Ten neutrons in the 0i13/2 shell with a delta force: bounds on the lowest I = 4 level

Ten neutrons occupy one j = 13/2 orbit, a finite basis of 14 states, as in the simplest model of ¹⁹²Pb on a ¹⁸²Pb core. In MeV,
H = −2 n₀ − 0.49 n₂ − 0.27 n₄ − 0.17 n₆ − 0.12 n₈ − 0.08 n₁₀ − 0.05 n₁₂,
where n_J counts the pairs of angular momentum J = 0, 2, …, 12. The pair energies are those of an attractive contact force, scaled and rounded. Bound E, the lowest of the five levels with total spin I = 4.

Bounds are rounded outwards (lower ones down, upper ones up), and the certificate's collected terms down. Gaps and percentages come from the printed numbers.

⟨H⟩ depends only on the mean n_J ≥ 0, so minimizing it under any conditions that every state obeys bounds E from below. There are 10·9/2 = 45 pairs, so E ≥ 45·(−2) = −90. Written as a sum over pairs, I² fixes X = 6 n₂ + 20 n₄ + 42 n₆ + 72 n₈ + 110 n₁₀ + 156 n₁₂ at I(I + 1) + 10·8·j(j + 1) = 20 + 3900 = 3920. These sum rules give −41.00, at n₀ = 775/39 and n₁₂ = 980/39.

The square of the rank-k multipole operator (k = 2, …, 13) can't be negative. Recoupled into pairs, it is G_k = 10 + 2 Σ R_k(J) n_J ≥ 0, with R_k(J) = −14{13/2 13/2 J; 13/2 13/2 k} (a 6j symbol). The four holes form pairs too. In a channel of w = 2J + 1 states, reordering the operators counts h_J = n_J + w(1 − 2·10/14) ≥ 0 of them, so n₀ ≥ 3/7, n₂ ≥ 15/7, n₄ ≥ 27/7, n₆ ≥ 39/7, n₈ ≥ 51/7, n₁₀ ≥ 9 and n₁₂ ≥ 75/7. With v particles unpaired (the seniority), the quasi-spin Casimir gives n₀ = (10 − v)(6 − v)/28. The levels divide into 1 with v = 2 and 4 with v = 4, so n₀ ≤ 8/7.

Of these 20 inequalities the minimum violates twelve. Each step imposes the violated one that raises the bound most. Only the closest runners-up are named, and bounds come from the unrounded minima.
1. Imposing n₀ ≤ 8/7 gives E ≥ −13.05, at n₀ = 8/7, n₂ ≈ 19.48 and n₁₂ ≈ 24.38. In its place, G₁₃ (which was −30) would give −13.73, G₃ (which was −48) would give −18.68 and G₇ (which was −35) would give −22.28.
2. G₁₃ ≈ 10 − 2 n₀ − 1.3 n₂ − 0.4673 n₄ − 0.0885 n₆ − 0.008 n₈ − 0.0003 n₁₀ − 3×10⁻⁶ n₁₂ is −17.6 there. Imposing G₁₃ ≥ 0 gives E ≥ −8.86, at n₀ = 8/7, n₂ ≈ 4.60, n₆ ≈ 19.58 and n₁₂ ≈ 19.68. In its place, G₃ (which was −35) would give −9.48, G₅ (which was −20) would give −11.48 and n₈ ≥ 51/7 would give −11.77.
3. Imposing n₁₀ ≥ 9 gives E ≥ −8.77, at n₀ = 8/7, n₂ ≈ 4.87, n₆ ≈ 15.59, n₁₀ = 9 and n₁₂ ≈ 14.40. In its place, G₅ (which was −9.4) would give −8.77.
4. Imposing n₄ ≥ 27/7 gives E ≥ −8.73, at n₀ = 8/7, n₂ ≈ 3.69, n₄ = 27/7, n₆ ≈ 12.54, n₁₀ = 9 and n₁₂ ≈ 14.77. In its place, n₈ ≥ 51/7 would give −8.73.
5. G₃ = 10 − (48620 n₀ + 31603 n₂ + 2105 n₄ − 19994 n₆ − 16654 n₈ + 10725 n₁₀ + 17303 n₁₂)/24310 is −1.59 there. Imposing G₃ ≥ 0 gives E ≥ −8.68, at n₀ = 8/7, n₂ ≈ 4.24, n₄ = 27/7, n₆ ≈ 3.48, n₈ ≈ 11.32, n₁₀ = 9 and n₁₂ ≈ 11.96. In its place, n₈ ≥ 51/7 would give −8.70.
6. G₅ = 10 − (184756 n₀ + 39083 n₂ − 81415 n₄ − 2886 n₆ + 64614 n₈ − 60159 n₁₀ + 73931 n₁₂)/92378 is −2.20 there. Imposing G₅ ≥ 0 gives E ≥ −8.64, at n₀ = 8/7, n₂ ≈ 3.85, n₄ = 27/7, n₆ ≈ 6.76, n₈ ≈ 7.56, n₁₀ = 9 and n₁₂ ≈ 12.83. In its place, n₆ ≥ 39/7 would give −8.65.
Now all 20 hold, and G₁₃ is no longer tight. For a certificate, subtract the conditions with rounded multipliers, collect terms, and give all 45 pairs the lowest coefficient:
H ≥ H − 1.3942 (8/7 − n₀) − 0.034589 h₁₀ − 0.035417 h₄ − 0.10332 G₃ − 0.017777 G₅ − 0.0025728 (X − 3920)
≥ 7.7289 − 0.3637 n₀ − 0.3636 n₂ − 0.3636 n₄ − 0.3636 n₆ − 0.3636 n₈ − 0.3636 n₁₀ − 0.3636 n₁₂
≥ 7.7289 − 45·0.3637 ≥ −8.64.
Leaving out one group at a time, the linear program falls to −9.94 without seniority, to −8.94 without the odd-rank G_k and to −8.68 without the hole pairs, and can spare the even-rank G_k.

Trial states in this sector bound E from above. One of greatest G₂, with n_J ≈ 0.46, 3.74, 4.82, 6.64, 7.59, 9.03, 12.70, gives E ≤ −7.45. The best I = 4 vector in 48 determinants (8 ms), with n_J ≈ 1.14, 2.55, 4.83, 6.03, 8.44, 10.55, 11.45, gives E ≤ −8.29. (The state of seniority 2 does as well, to two decimals.) The best vector's excess of 0.35 MeV over −8.64 comes from the certificate's terms (multiplier times value in the unrounded state), led by 0.10332·1.91 for G₃ (56%), 0.034589·1.55 for h₁₀ (15%), 0.017777·2.88 for G₅ (15%) and 0.035417·0.971 for h₄ (10%). The other 4% is rounding and smaller terms.

For O of the form a†a†a† (T1) or a†a†a (T2), the three-body terms of O†O + OO† ≥ 0 cancel, which leaves 34 matrix conditions on the n_J, of size ≤ 7. Step 6 violates 13, above all T2 at rank 7/2. That one implies −126 n₀ − 61 n₂ + 134 n₄ + 33 n₆ − 48 n₈ + 94 n₁₀ − 75 n₁₂ ≥ 0, where step 6 has −118, and this cut alone gives −8.60. With all 34, a minimum (uncertified) has n_J ≈ 1.14, 3.39, 4.39, 6.41, 7.73, 9.46, 12.47.
conditions | E ≥ | gap | time
sum rules | −41.00 | 2441% | <1 ms
linear program | −8.64 | 26% | 1 ms
+ T1 | −8.64 | 26% | 20 ms
+ T2 | −8.54 | 19% | 40 ms
Gaps to the upper bound are shares of the 1.34 MeV of binding below −6.95, the mean energy of all states. So −8.54 ≤ E ≤ −8.29 MeV, with the lower bound from the T2 row, whose own certificate isn't printed.

Nearby spins have these numbers of levels, two lower bounds and upper bound.
I | levels | linear program | + T1, T2 | E ≤
0 | 2 | −10.04 | −10.03 | −10.02
2 | 4 | −8.67 | −8.57 | −8.52
3 | 1 | −7.66 | −7.52 | −7.15
4 | 5 | −8.64 | −8.54 | −8.29
5 | 3 | −7.61 | −7.48 | −7.18
6 | 5 | −8.58 | −8.48 | −8.19
7 | 3 | −7.54 | −7.42 | −7.11
8 | 6 | −8.50 | −8.40 | −8.14
The ground state lies at or below −10.02. Run on all 19 possible spins, listed or not, the linear program proves that it has I = 0, the least bound among the rest being −8.67 at I = 2.